Overlapping pair projectors on a graph of six sites and seven bonds

Each site has d states, and Pᵢⱼ projects two sites on the pair state (i,j) = Σₖ|kk⟩/√d. Enclose the lowest eigenvalue E₀ of
  (a) H = −3P₁₂ − 3P₁₃ − 3P₂₄ − 4P₂₅ − 3P₃₄ − 4P₃₅ − 4P₅₆, with d = 4
  (b) H = −P₁₂ − P₁₃ − P₂₄ − P₂₅ − P₃₄ − P₃₅ − 4P₅₆, with d = 5
  (c) H = −2P₁₂ − 2P₁₃ − 2P₂₄ − 4P₂₅ − 2P₃₄ − 4P₃₅ − 3P₅₆, with d = 4
  (d) H = −P₁₂ − P₁₃ − 4P₂₄ − 2P₂₅ − 4P₃₄ − 2P₃₅ − 4P₅₆, with d = 5

Bounds, including intermediate ones, are rounded outwards (lower ones down, upper ones up). Percentages come from the rounded numbers as printed.

(a) Giving each term its own lowest eigenvalue, E₀ ≥ −24. Two projectors that share a site obey PP′P = P/d², so their ranges overlap by 1/d. Divide each bond's coupling into weights w for its two ends. Around one site, Σ wP is then at most the top eigenvalue of the Gram matrix with diagonal w and other entries √(ww′)/d. That matrix is diagonal plus rank one, so a number λ, no less than any w, is at least that eigenvalue if Σ w/(dλ − (d − 1)w) ≤ 1. Split −H into the left sides of
  3P₁₂ + 3P₂₄ + 2P₂₅ ≤ 4.11, as 3/7.44 + 3/7.44 + 2/10.44 ≤ 0.9981
  3P₁₃ + 3P₃₄ + 2P₃₅ ≤ 4.11, as 3/7.44 + 3/7.44 + 2/10.44 ≤ 0.9981
  2P₂₅ + 2P₃₅ + 4P₅₆ ≤ 4.5, as 2/12 + 2/12 + 4/6 = 1
So E₀ ≥ −12.72.

For an upper bound, take 2a + 2b + c with a = (1,2)(3,4)(5,6), b = (1,3)(2,4)(5,6), c = (1,2)(3,5)(4,6). Two such products, drawn together, form loops, and overlap by d^(loops − pairs). Pᵢⱼ multiplies that by 1 if i and j are an odd number of steps apart on a loop, by 1/d if an even number, and by 1/d² if on different loops. So
  ⟨a|H|a⟩ = −(10 + 14/16) = −87/8
  ⟨a|b⟩ = 1/4, ⟨a|H|b⟩ = −(1/4)(16 + 8/16) = −33/8
  ⟨a|c⟩ = 1/4, ⟨a|H|c⟩ = −(1/4)(14 + 10/16) = −117/32
  ⟨b|H|b⟩ = −(10 + 14/16) = −87/8
  ⟨b|c⟩ = 1/16, ⟨b|H|c⟩ = −(1/16)(24) = −3/2
  ⟨c|H|c⟩ = −(7 + 17/16) = −129/16
and ⟨H⟩ = [4·(−87/8) + 8·(−33/8) + 4·(−117/32) + 4·(−87/8) + 4·(−3/2) − 129/16]/[4 + 8·(1/4) + 4·(1/4) + 4 + 4·(1/16) + 1] = −2379/196 ≤ −12.1377.

Hence −12.72 ≤ E₀ ≤ −12.1377, a gap of 5.5% of the trial energy's depth below the spectrum's mean (at −3/2). Numerically (uncertified) E₀ ≈ −12.6213, so the upper bound has 83% of the slack.

(b) Term by term, E₀ ≥ −10. Split −H into the left sides of
  P₁₂ + P₂₄ ≤ 1.2, as 1/2 + 1/2 = 1
  P₁₃ + P₃₄ ≤ 1.2, as 1/2 + 1/2 = 1
  P₂₅ + P₃₅ + 4P₅₆ ≤ 4.11, as 1/16.55 + 1/16.55 + 4/4.55 ≤ 1.0000
So E₀ ≥ −6.51.

For an upper bound, take a + b with a = (1,2)(3,4)(5,6), b = (1,3)(2,4)(5,6). So
  ⟨a|H|a⟩ = −(6 + 4/25) = −154/25
  ⟨a|b⟩ = 1/5, ⟨a|H|b⟩ = −(1/5)(8 + 2/25) = −202/125
  ⟨b|H|b⟩ = −(6 + 4/25) = −154/25
and ⟨H⟩ = [−154/25 + 2·(−202/125) − 154/25]/[1 + 2·(1/5) + 1] = −6.48.

Hence −6.51 ≤ E₀ ≤ −6.48, a gap of 0.49% of the trial energy's depth below the spectrum's mean (at −2/5).

(c) Term by term, E₀ ≥ −19. Split −H into the left sides of
  2P₁₂ + 2P₂₄ + (3/2)P₂₅ ≤ 2.8, as 2/5.2 + 2/5.2 + 1.5/6.7 ≤ 0.9932
  2P₁₃ + 2P₃₄ + (3/2)P₃₅ ≤ 2.8, as 2/5.2 + 2/5.2 + 1.5/6.7 ≤ 0.9932
  (5/2)P₂₅ + (5/2)P₃₅ + 3P₅₆ ≤ 4.04, as 2.5/8.66 + 2.5/8.66 + 3/7.16 ≤ 0.9964
So E₀ ≥ −9.64.

For an upper bound, take 2a + 2b + c with a = (1,2)(3,4)(5,6), b = (1,3)(2,4)(5,6), c = (1,2)(3,5)(4,6). So
  ⟨a|H|a⟩ = −(7 + 12/16) = −31/4
  ⟨a|b⟩ = 1/4, ⟨a|H|b⟩ = −(1/4)(11 + 8/16) = −23/8
  ⟨a|c⟩ = 1/4, ⟨a|H|c⟩ = −(1/4)(11 + 8/16) = −23/8
  ⟨b|H|b⟩ = −(7 + 12/16) = −31/4
  ⟨b|c⟩ = 1/16, ⟨b|H|c⟩ = −(1/16)(19) = −19/16
  ⟨c|H|c⟩ = −(6 + 13/16) = −109/16
and ⟨H⟩ = [4·(−31/4) + 8·(−23/8) + 4·(−23/8) + 4·(−31/4) + 4·(−19/16) − 109/16]/[4 + 8·(1/4) + 4·(1/4) + 4 + 4·(1/16) + 1] = −247/28 ≤ −8.8214.

Hence −9.64 ≤ E₀ ≤ −8.8214, a gap of 11% of the trial energy's depth below the spectrum's mean (at −19/16). Numerically E₀ ≈ −9.5811, so the upper bound has 93% of the slack.

(d) Term by term, E₀ ≥ −18. Split −H into the left sides of
  P₁₂ + P₂₄ + (1/2)P₂₅ ≤ 1.26, as 1/2.3 + 1/2.3 + 0.5/4.3 ≤ 0.9859
  P₁₃ + P₃₄ + (1/2)P₃₅ ≤ 1.26, as 1/2.3 + 1/2.3 + 0.5/4.3 ≤ 0.9859
  3P₂₄ + 3P₃₄ ≤ 3.6, as 3/6 + 3/6 = 1
  (3/2)P₂₅ + (3/2)P₃₅ + 4P₅₆ ≤ 4.2, as 1.5/15 + 1.5/15 + 4/5 = 1
So E₀ ≥ −10.32.

For an upper bound, take a + b with a = (1,2)(3,4)(5,6), b = (1,3)(2,4)(5,6). So
  ⟨a|H|a⟩ = −(9 + 9/25) = −234/25
  ⟨a|b⟩ = 1/5, ⟨a|H|b⟩ = −(1/5)(14 + 4/25) = −354/125
  ⟨b|H|b⟩ = −(9 + 9/25) = −234/25
and ⟨H⟩ = [−234/25 + 2·(−354/125) − 234/25]/[1 + 2·(1/5) + 1] = −10.16.

Hence −10.32 ≤ E₀ ≤ −10.16, a gap of 1.7% of the trial energy's depth below the spectrum's mean (at −18/25).